Six strictly correlated electrons in an exponential dot with a dome-shaped core

In the continuous plane, six electrons have a density ρ that is the sum of a part ∝ (1 − r²/4)³ for r < 2, holding 0.5, and a part ∝ exp(−0.4r), holding 5.5. Pairs at distance d repel with w = 1/d. V is the least mean repulsion of any plan, a joint distribution of the 6 positions with density ρ.

Bounds on V and on integrals are rounded outwards (lower ones down, upper ones up), and percentages come from the printed numbers. The tangent's constant term is rounded down.

For a closed-form bound, project each position stereographically to a unit vector X in three dimensions, with r = 3 on the equator. Then 1/d = cc′/|X − X′| for c² = 6/(9 + r²). By its tangent in |X − X′|² near 1.55², 1/|X − X′| is at least 0.6991 + 0.2685 X·X′. The pair sums are squares of Σc and ΣcX less self-terms, and a mean square is at least the squared mean. With ∫ρc ≥ 3.052, ∫ρc² ≤ 1.781 and |∫ρcX| ≥ 0.35, this gives V ≥ ½[0.6991(3.052² − 1.781) + 0.2685(0.35² − 1.781)] ≥ 2.41.

Upper bounds. The mean number N(r) within r is 1, 2, … at r = 1.33, 2.56, 3.84, 5.41, 7.80. Cut ρ into 2400 thin annuli of equal weight, deal them into 400 equally likely configurations, optimize each one's angles and rotate it at random. Placing electrons at N(r) = t, 1 + t, 2 + t, … for 0 < t < 1 gives V ≤ 2.52908, the zigzag t, 2 − t, 2 + t, 4 − t, 4 + t, … gives 2.48531, and annealing the deal gives 2.48227 (5 s).

Lower bounds. Suppose w ≥ g = u(r) + u(r′) + Σ_{l≤L} K_l(r, r′) cos lθ at all radii and mutual angles θ, where each kernel K_l is positive semidefinite. Summed over all pairs and self-pairs, its term is a sum of squared multipole moments, which average at least those of ρ (zero for l > 0). So V ≥ 5∫ρu + ½∬ρρK₀ − ½Σ∫ρK_l(r, r). A semidefinite program finds g in 18 radial splines, and interval arithmetic checks it everywhere, lowering it slightly where needed. Gaps to the best plan are relative to its repulsion:
L | unknowns | V ≥ | gap | time | g at r = r′ = 3.8
0 | 171 | 2.10667 | 15% | 4 s | 0.132
1 | 342 | 2.44141 | 1.6% | 7 s | 0.181 + 0.059 cos θ
2 | 513 | 2.48150 | 0.031% | 9 s | 0.203 + 0.089 cos θ + 0.018 cos 2θ
3 | 684 | 2.48156 | 0.029% | 10 s | 0.204 + 0.089 cos θ + 0.018 cos 2θ
4 | 855 | 2.48159 | 0.027% | 11 s | 0.204 + 0.090 cos θ + 0.018 cos 2θ
Terms of g under 0.0005 in size are left out.

So 2.48159 ≤ V ≤ 2.48227. What follows is uncertified.

The bound's derivative approximates the Kantorovich potential v = δV/δρ; a trap −v would balance the repulsion. The last three columns are averages over the best plan, for an electron at r and for the count within r:
r | N(r) | ρ | v − v(13) | r² × outward force | distance to nearest neighbour | count's variance
0.49 | 0.20 | 0.25 | 1.17 | 0.03 | 2.8 | 0.16
0.92 | 0.60 | 0.17 | 1.11 | 0.14 | 2.6 | 0.24
1.5 | 1.15 | 0.090 | 1.00 | 0.43 | 2.6 | 0.16
2.1 | 1.63 | 0.060 | 0.888 | 0.86 | 2.8 | 0.30
2.8 | 2.20 | 0.046 | 0.758 | 1.38 | 3.1 | 0.32
3.5 | 2.74 | 0.035 | 0.643 | 1.87 | 3.7 | 0.19
4.2 | 3.25 | 0.026 | 0.544 | 2.29 | 4.2 | 0.23
5.1 | 3.83 | 0.018 | 0.438 | 2.75 | 4.8 | 0.40
6.1 | 4.35 | 0.012 | 0.342 | 3.20 | 5.5 | 0.36
7.4 | 4.87 | 0.0073 | 0.243 | 3.67 | 6.4 | 0.11
9.5 | 5.41 | 0.0031 | 0.125 | 4.18 | 8.0 | 0.24
13 | 5.81 | 0.00077 | 0 | 4.61 | 11 | 0.15

How closely the rounded series for g follow w at r = r′ = 3.8:
θ | w | L = 1 | L = 2 | L = 4
15° | 1.008 | 0.238 | 0.305 | 0.307
30° | 0.508 | 0.232 | 0.289 | 0.291
45° | 0.344 | 0.223 | 0.266 | 0.268
60° | 0.263 | 0.211 | 0.239 | 0.240
75° | 0.216 | 0.196 | 0.210 | 0.212
90° | 0.186 | 0.181 | 0.185 | 0.186
105° | 0.166 | 0.166 | 0.164 | 0.165
120° | 0.152 | 0.152 | 0.150 | 0.150
150° | 0.136 | 0.130 | 0.135 | 0.135
180° | 0.132 | 0.122 | 0.132 | 0.132

Each program's dual is a relaxed pair distribution. In any plan 6 + 2⟨Σ_{i<j} cos lθ⟩ is a mean square, but these distributions need to keep it nonnegative only for l ≤ L:
l | L = 1 | L = 2 | L = 4 | plan
1 | 0.6 | 0.05 | 0.1 | 0.01
2 | −17 | 3 | 3 | 3.0
3 | 16 | −0.9 | 0.4 | 0.1
4 | 20 | 18 | 19 | 19
5 | −5 | −5 | −0.8 | 0.3
6 | 4 | 6 | 8 | 6

Some of the plan's configurations, as radii and angles from the outermost, with their repulsion before rounding:
15 at 0°, 4.9 at 146°, 4.4 at 234°, 3.1 at 60°, 2.8 at 323°, 0.34 at 179°: repulsion 2.44
12 at 0°, 5.8 at 153°, 4.8 at 244°, 3.0 at 70°, 2.2 at 329°, 0.61 at 180°: repulsion 2.47
10 at 0°, 6.6 at 171°, 4.4 at 261°, 3.5 at 85°, 1.8 at 349°, 0.82 at 181°: repulsion 2.49
8.9 at 0°, 7.0 at 164°, 4.8 at 258°, 3.2 at 81°, 1.6 at 341°, 1.0 at 182°: repulsion 2.51
8.1 at 0°, 7.7 at 166°, 4.8 at 262°, 3.3 at 83°, 1.3 at 343°, 1.2 at 182°: repulsion 2.51